Bose–Hubbard model on the diamond lattice at filling 2

Each site of the infinite diamond lattice holds any number of bosons, n = b†b. A site has 4 neighbours.
H = −Σ_⟨ij⟩ K_ij + Σ u_i, with K_ij = b_i†b_j + h.c. and u = 30n(n − 1).
Bound e, the lowest energy per site at mean density ⟨n⟩ = 2.

Bounds and percentage ranges are rounded outwards (lower ends down, upper ends up). Gaps and other percentages come from the printed numbers.

Anderson's bound writes H as a sum of overlapping cluster Hamiltonians h, each at least its lowest level. A chemical potential handles the density: replacing u by v = u − 70n shifts e by −140. Each h conserves N = Σ n, so small N can be diagonalized (levels at or near the minimum are rounded down, to certified floors). For the tail of large N, h is bounded by a sum of one-site floors, since ±K_ij ≤ n_i + n_j.
A bond has h = −K₁₂ + ¼(v₁ + v₂). On |2, 2⟩, |3, 1⟩, |4, 0⟩ (symmetrized) it is [−40, −2√3, 0; −2√3, −25, −2; 0, −2, 20]. For N = 0…4 the lowest levels are 0, −18.5, −35.262, −39.593, −40.7645. For whole n the floor is 7.5n² − 26n ≥ 10n − 42 on each end, so h ≥ 10N − 84, which is at least −34 from N = 5 on. So e ≥ 140 + 2 × (−40.7645) ≥ 58.471.

For the star of bonds around a site, let h be 0.83u − 73.9n at the centre, plus the mean of 0.17u − 13.9n − 2K over its 4 neighbours. For N = 0…14 the lowest levels are 0, −73.914, −98.097, −101.763, −105.34, −108.821, −112.195, −113.455, −114.535, −115.433, −116.1239, −114.976, −113.559, −111.88, −109.901. For whole n the floor is 24.9n² − 100.8n ≥ 3n − 108 on the centre and 1.275n² − 5.25n ≥ 3n − 13.275 on each of 4 tips, so h ≥ 3N − 161.1, which is at least −116.1 from N = 15 on. The stars add up to H with u replaced by u − 87.8n, so e ≥ 175.6 − 116.1239 ≥ 59.476.

Trial states bound e from above. The best Gutzwiller product of one-site states that was found has n = 2. On-site energy 60 and hopping 0 give e ≤ 60.000. Products of clusters of 2 sites, holding 1/4 of the bonds, give 59.901. Those of 4 sites, holding 3/8 of the bonds, give 59.851. A pair gas starts from n = 2 everywhere, with energy 60. Exciting a bond to (|3, 1⟩ + |1, 3⟩)/√2 costs Δ = 60, with matrix element τ = 2√3. Let ψ be the square root of a distribution that excites disjoint bonds with weight y² each, y = 0.056. As ψ ≥ 0 and no off-diagonal element of H is positive, other hops can be dropped, and a bond that is excited with probability w adds at most w(Δ − 2τ/y). The monomer–dimer recursion gives w ≥ 0.0030688. With 2 bonds per site that adds at most −0.3910, so e ≤ 59.609.

In the table, a cluster's bonds first have equal weights within a class, each with its share of its ends. Then each u, n and bond gets its own weight. The chemical potential is optimized for every entry. Sectors up to the listed N are certified one by one, on symmetric states, which hold the lowest level by Perron–Frobenius. A double star is a bond and every bond that touches it. Gaps from the reweighted bounds to 59.609 are relative to T = 0.759, the size of the retained hopping energy in the pair gas.
clusters | sites | N ≤ | states in the largest sector | e ≥ (equal) | e ≥ (reweighted) | gap | seconds
bonds | 2 | 24 | 13 | 58.471 | 58.471 | 150% | 0.08
stars | 5 | 14 | 241 | 59.334 | 59.476 | 18% | 0.3
hexagons | 6 | 17 | 2277 | 59.201 | 59.201 | 54% | 0.3
double stars | 8 | 27 | 138244 | 59.378 | 59.528 | 11% | 190

Once averaged over the lattice's symmetries, a state has the same ⟨n⟩, ⟨u⟩ and ⟨K⟩ throughout each class, and reweighting exploits that. The optimum of the equally weighted double stars has these uncertified averages:
part | averages | its best share of the class's u or K
α: 2 sites of degree 4 | ⟨n⟩ = 2.00, ⟨u⟩ = 60.91 | 0.90
β: 6 sites of degree 1 | ⟨n⟩ = 2.00, ⟨u⟩ = 60.32 | 0.10
1 bond α–α | ⟨K⟩ = 0.42 | 0.28
6 bonds α–β | ⟨K⟩ = 0.67 | 0.72
After reweighting, ⟨u⟩ = 60.56 on sites and ⟨K⟩ = 0.51 on bonds. Leaving the weights of n, of u or of the bonds unoptimized gives 59.425, 59.395 or 59.484. With all weights free, also making equivalent sites agree on every P(n) up to n = 5 adds nothing visible. At the reweighted optimum (59.528) the 8-site cluster has N = 16. Thus 59.528 ≤ e ≤ 59.609, and the Gutzwiller bound is too high by 51% to 63% of T.

With the hopping scaled by s, using reweighted stars:
s | e ≥ | Gutzwiller e ≤ | its largest |⟨b⟩|
1/4 | 59.973 | 60.000 | 0
1/2 | 59.886 | 60.000 | 0
3/4 | 59.725 | 60.000 | 0
5/4 | 59.123 | 60.000 | 0
3/2 | 58.651 | 60.000 | 0
2 | 57.318 | 59.328 | 0.78
As e is concave in s, the true hopping energy at s = 1 is at least (58.651 − 59.609)/0.5 = −1.916 and at most (59.609 − 59.886)/0.5 = −0.554.